The mixture A₅B₃C in a three-dimensional trap, with Gaussian forces

Five bosons A of mass 2, three bosons B of mass 3 and one particle C of mass 2 move in ℝ³, each with p²/2m + ½mx² (ħ = ω = 1). A pair at distance r has V = 0.2 exp(−r²) for AA, V = 0.8 exp(−r²) for AB, V = −0.6 exp(−r²) for AC, V = −0.2 exp(−r²) for BB and V = 0.8 exp(−r²) for BC. E is the ground-state energy.

Bounds, including those on the pairs' levels, are rounded outwards (lower ones down, upper ones up). The gap and percentages come from the printed numbers.

The total mass is 10 + 9 + 2 = 21. Post's identity makes H − 3/2 a sum of pair terms ½wp² + ½kr² + V, with k = mm′/21 and w = (m + m′)²/(21mm′). Bazley's projection certifies their levels.
pair | number | k | w | √(wk) | first order | level ≥
AA | 10 | 4/21 | 4/21 | 0.19048 | 0.2857 + 0.0707 | 0.3505
AB | 15 | 2/7 | 25/126 | 0.238095 | 0.3571 + 0.3223 | 0.6028
AC | 5 | 4/21 | 4/21 | 0.19048 | 0.2857 − 0.2121 | 0.0239
BB | 3 | 3/7 | 4/21 | 0.2857 | 0.4286 − 0.0930 | 0.3316
BC | 3 | 2/7 | 25/126 | 0.238095 | 0.3571 + 0.3223 | 0.6028
So E ≥ 1.5 + 10 × 0.3505 + 15 × 0.6028 + 5 × 0.0239 + 3 × 0.3316 + 3 × 0.6028 = 16.9697.

The internal kinetic energy of A₅ and B₃ can be reshared, since any normalized mix of pᵢ − P/N, pⱼ − P′/N′ and two species' relative momentum is conjugate to r, with P and P′ their total momenta. A share s from N bosons of total mass M gives like pairs w = 4s/M, and n unlike pairs √w = Σ√(s(N − 1)²/Mn) + √((M + M′)²/21MM′n). A gives 0.469 (was 10/21) to AA, 0.225 (was 3/7) to AB and 0.306 (was 2/21) to AC; B gives 0.241 (was 10/21) to AB, 0.706 (was 3/7) to BB and 0.053 (was 2/21) to BC (0.57 s to optimize).
pair | w, rounded down | √(wk) | first order | level ≥
AA | 0.469 × 2/5 ≥ 0.18760 | 0.1890 | 0.2835 + 0.0711 | 0.3487
AB | [√(0.225 × 8/75) + √(0.241 × 4/135) + √(361/28350)]² ≥ 0.12409 | 0.18829 | 0.2824 + 0.3744 | 0.5552
AC | [√(0.306 × 8/25) + √(12/175)]² ≥ 0.33037 | 0.25085 | 0.3763 − 0.1701 | 0.1700
BB | 0.706 × 4/9 ≥ 0.31377 | 0.3667 | 0.5501 − 0.0791 | 0.4678
BC | [√(0.053 × 4/27) + √(121/1134)]² ≥ 0.17244 | 0.221965 | 0.3329 + 0.3378 | 0.5870
Now E ≥ 1.5 + 10 × 0.3487 + 15 × 0.5552 + 5 × 0.1700 + 3 × 0.4678 + 3 × 0.5870 = 17.3294.

From above take exp(−½Σar²), with a = 0.18 for AA, 0.13 for AB, 0.31 for AC, 0.54 for BB and 0.11 for BC. A pair has ⟨r²⟩ = (3/2)R and ⟨exp(−r²)⟩ = (1 + R)^(−3/2), where R is its resistance in a network of conductances a. Modes within A have stiffness 5 × 0.18 + 3 × 0.13 + 1 × 0.31 = 1.6 and within B have stiffness 5 × 0.13 + 3 × 0.54 + 1 × 0.11 = 2.38. Energies are rounded up.
pair | R | (3/4)a(1/m + 1/m′) | (3/4)kR | ⟨V⟩ | all such pairs
AA | 2/1.6 ≈ 1.250 | 0.1350 | 0.1786 | 0.0593 | 3.7290
AB | (4/5)/1.6 + (2/3)/2.38 + 1/2.2221 ≈ 1.23014 | 0.0813 | 0.2637 | 0.2403 | 8.7795
AC | (4/5)/1.6 + 1/1.8322 ≈ 1.0458 | 0.2325 | 0.1494 | −0.2050 | 0.8845
BB | 2/2.38 ≈ 0.84034 | 0.2700 | 0.2702 | −0.0801 | 1.3803
BC | (2/3)/2.38 + 1/1.194 ≈ 1.118 | 0.0688 | 0.2396 | 0.2596 | 1.7040
With the centre of mass, E ≤ 17.9773.

So 17.3294 ≤ E ≤ 17.9773. The gap 0.6479 is 10% of the trial state's Σ|⟨V⟩| = 6.24, and resharing closed 36% of Post's. Gaussians of the unrounded widths overshoot the reshared levels by totals of 0.0176 for AA, 0.3668 for AB, 0.0567 for AC, 0.0070 for BB and 0.0837 for BC, leaving 0.1161 for the trial state's extra kinetic energy and rounding. Repulsion wins, as E is above the free 13.5.

Changing only AB gives:
V for AB | A's share to AB | Post | reshared | upper
−0.8 exp(−r²) | 0.698 | 7.408 | 8.009 | 8.475
0.4 exp(−r²) | 0.289 | 15.405 | 15.674 | 16.017
1.6 exp(−r²) | 0.256 | 18.949 | 19.281 | 21.159